Ground-state bootstrap of a double well coupled to three harmonic modes

On the whole of ℝ⁴, with ħ = 1, H = ½(p_x² + p_y² + p_z² + p_w²) + V and
  V = (x² − 1)² + (y − x)² + (z − y)² + 0.25(w − x²)².
Bound the ground energy E₀ on both sides.

Bounds, including derived ones, are rounded outwards (lower ones down, upper ones up). Widths, growth factors and percentages come from the printed numbers, and keep two significant digits.

Expanded, V = 1.25x⁴ − 0.5x²w − x² − 2xy + 2y² − 2yz + z² + 0.25w² + 1. The ground state is invariant under (x, y, z) → (−x, −y, −z). The partial derivatives of V are
  V_x = 5x³ − xw − 2x − 2y
  V_y = −2x + 4y − 2z
  V_z = −2y + 2z
  V_w = −0.5x² + 0.5w
Stationarity, ⟨[H, O]⟩ = 0, gives
  O = xp_x: ⟨p_x²⟩ = 5⟨x⁴⟩ − ⟨x²w⟩ − 2⟨x²⟩ − 2⟨xy⟩
  O = yp_y: ⟨p_y²⟩ = −2⟨xy⟩ + 4⟨y²⟩ − 2⟨yz⟩
  O = zp_z: ⟨p_z²⟩ = −2⟨yz⟩ + 2⟨z²⟩
  O = wp_w: ⟨p_w²⟩ = −0.5⟨x²w⟩ + 0.5⟨w²⟩
  O = p_w: −0.5⟨x²⟩ + 0.5⟨w⟩ = 0
  O = xp_y − yp_x: −5⟨x³y⟩ + ⟨xyw⟩ − 2⟨x²⟩ + 6⟨xy⟩ − 2⟨xz⟩ + 2⟨y²⟩ = 0
So E₀ = ⟨ε⟩, with ε = 3.75x⁴ − 1.25x²w − 2x² − 4xy + 4y² − 4yz + 2z² + 0.5w² + 1.

Every state has ⟨O†O⟩ ≥ 0, and the ground state also has ⟨O†[H, O]⟩ ≥ 0, as O cannot lower its energy. For O = ∂_x + W, with a polynomial W, these are ⟨P⟩ ≥ 0 and ⟨N⟩ ≥ 0, where
  P = xV_x + W² − W_x, N = ½V_xx − 2WV_x + 0.5|∇W|², and likewise in the other variables.

From below:
  O = ∂_x + 1.2x − 0.7y − 0.2z: P₁ = 5x⁴ − x²w − 0.56x² − 3.68xy − 0.48xz + 0.49y² + 0.28yz + 0.04z² − 1.2
  O = ∂_y − 0.7x + 1.6y − 0.7z: P₂ = 0.49x² − 4.24xy + 0.98xz + 6.56y² − 4.24yz + 0.49z² − 1.6
  O = ∂_z − 0.2x − 0.7y + 1.1z: P₃ = 0.04x² + 0.28xy − 0.44xz + 0.49y² − 3.54yz + 3.21z² − 1.1
  O = ∂_w + 0.7w − 0.7x²: P₄ = 0.49x⁴ − 1.48x²w + 0.99w² − 0.7
  ε − 0.5P₁ − 0.5P₂ − 0.5P₃ − 0.5P₄ = 1.005x⁴ − 0.01x²w − 1.985x² − 0.18xy − 0.03xz + 0.23y² − 0.25yz + 0.13z² + 0.005w² + 3.3
This equals 2.18 + Σ vᵀGv, where the positive pivots of G's Gaussian elimination show that it is a sum of squares:
  v = (w, x², 1), G = [0.005, −0.005, 0; −0.005, 1.005, −1.0445; 0, −1.0445, 1.12], pivots ≈ 0.0050, 1.0, 0.029
  v = (z, y, x), G = [0.13, −0.125, −0.015; −0.125, 0.23, −0.09; −0.015, −0.09, 0.104], pivots ≈ 0.13, 0.11, 0.0030
Hence E₀ ≥ 2.18.

Give weight 1 to x and weight 2 to y, z, w and each momentum. Both conditions, for all O up to a total weight, and stationarity, for products of two such O, form a semidefinite program in the moments. Its least and greatest ⟨H⟩ bound E₀, and its duals are checked exactly. The width between the bounds is relative to the zero-point energy, E₀ − min V ≈ 3.10.

constraints | free moments | lower | upper | width | seconds
⟨V⟩ with position moments only | 10 | 0 | none | — | 0.01
weight 2, without ⟨O†[H, O]⟩ ≥ 0 | 8 | 2.33 | none | — | 0.02
weight 2 (10 operators) | 8 | 2.33 | 3.30 | 0.31 | 0.04
weight 3 (18 operators) | 24 | 3.051 | 3.28 | 0.074 | 0.08
weight 4 (54 operators) | 66 | 3.095056 | 3.09541 | 1.1×10⁻⁴ | 0.9
weight 5 (90 operators) | 176 | 3.0951288 | 3.0951360 | 2.3×10⁻⁶ | 9

Trial states give E₀ ≤ 3.45 (Hartree product) and E₀ ≤ 3.0951340 (20 oscillator states a variable). The bootstrap's upper bound passes the first at weight 2.

With constraints left out at weight 4, each bound's distance from the opposite end of the best interval, [3.0951288, 3.0951340], grows by the factor in brackets:

restriction | lower | upper
no O above weight 2 mixes variables | 3.069 (×340) | 3.22 (×440)
⟨O†O⟩ only without momenta | 2.84 (×3300) | 3.113 (×64)
⟨O†[H, O]⟩ ≥ 0 only to weight 3, stationarity kept | 3.073 (×280) | 3.27 (×620)
⟨O†O⟩ only to weight 3 | 3.09427 (×11) | 3.109 (×49)
no O of weight 4 acts on y | 3.0935 (×21) | 3.119 (×85)

The same constraints bound other means. The further columns are uncertified.

mean of | certified at weight 4 | a loose optimum at weight 2, without ⟨O†[H, O]⟩ ≥ 0 | Hartree product state
w | [0.50645, 0.50692] | 1.03 | 0.41
x² | [0.50645, 0.50692] | 1.03 | 0.41
y² | [0.56331, 0.56393] | 1.01 | 0.33
z² | [0.68584, 0.68648] | 1.11 | 0.43
w² | [1.00658, 1.00702] | 1.77 | 0.87
xy | [0.30462, 0.30519] | 0.78 | 0.075
z²w² | [0.73809, 0.73909] | not fixed | 0.37
y²w² | [0.62342, 0.62434] | not fixed | 0.28
x⁴ | [0.57090, 0.57160] | 1.06 | 0.39

The covariance of x and y is in [0.30462, 0.30519], so they are correlated. O = 0.89x + 0.92y + z + 0.15xw − 0.13x³ has zero mean, ⟨O[H, O]⟩ ≤ 1.2526 and ⟨O²⟩ ≥ 3.1653, so E₁ − E₀ ≤ 0.396 (diagonalization gives 0.386). A Gaussian with variances 0.32, 0.25, 0.35 and 0.71, centred at (0, 0, 0, 0.32), gives E₀ ≤ 3.490, above the best upper bound by 13% of the zero-point energy.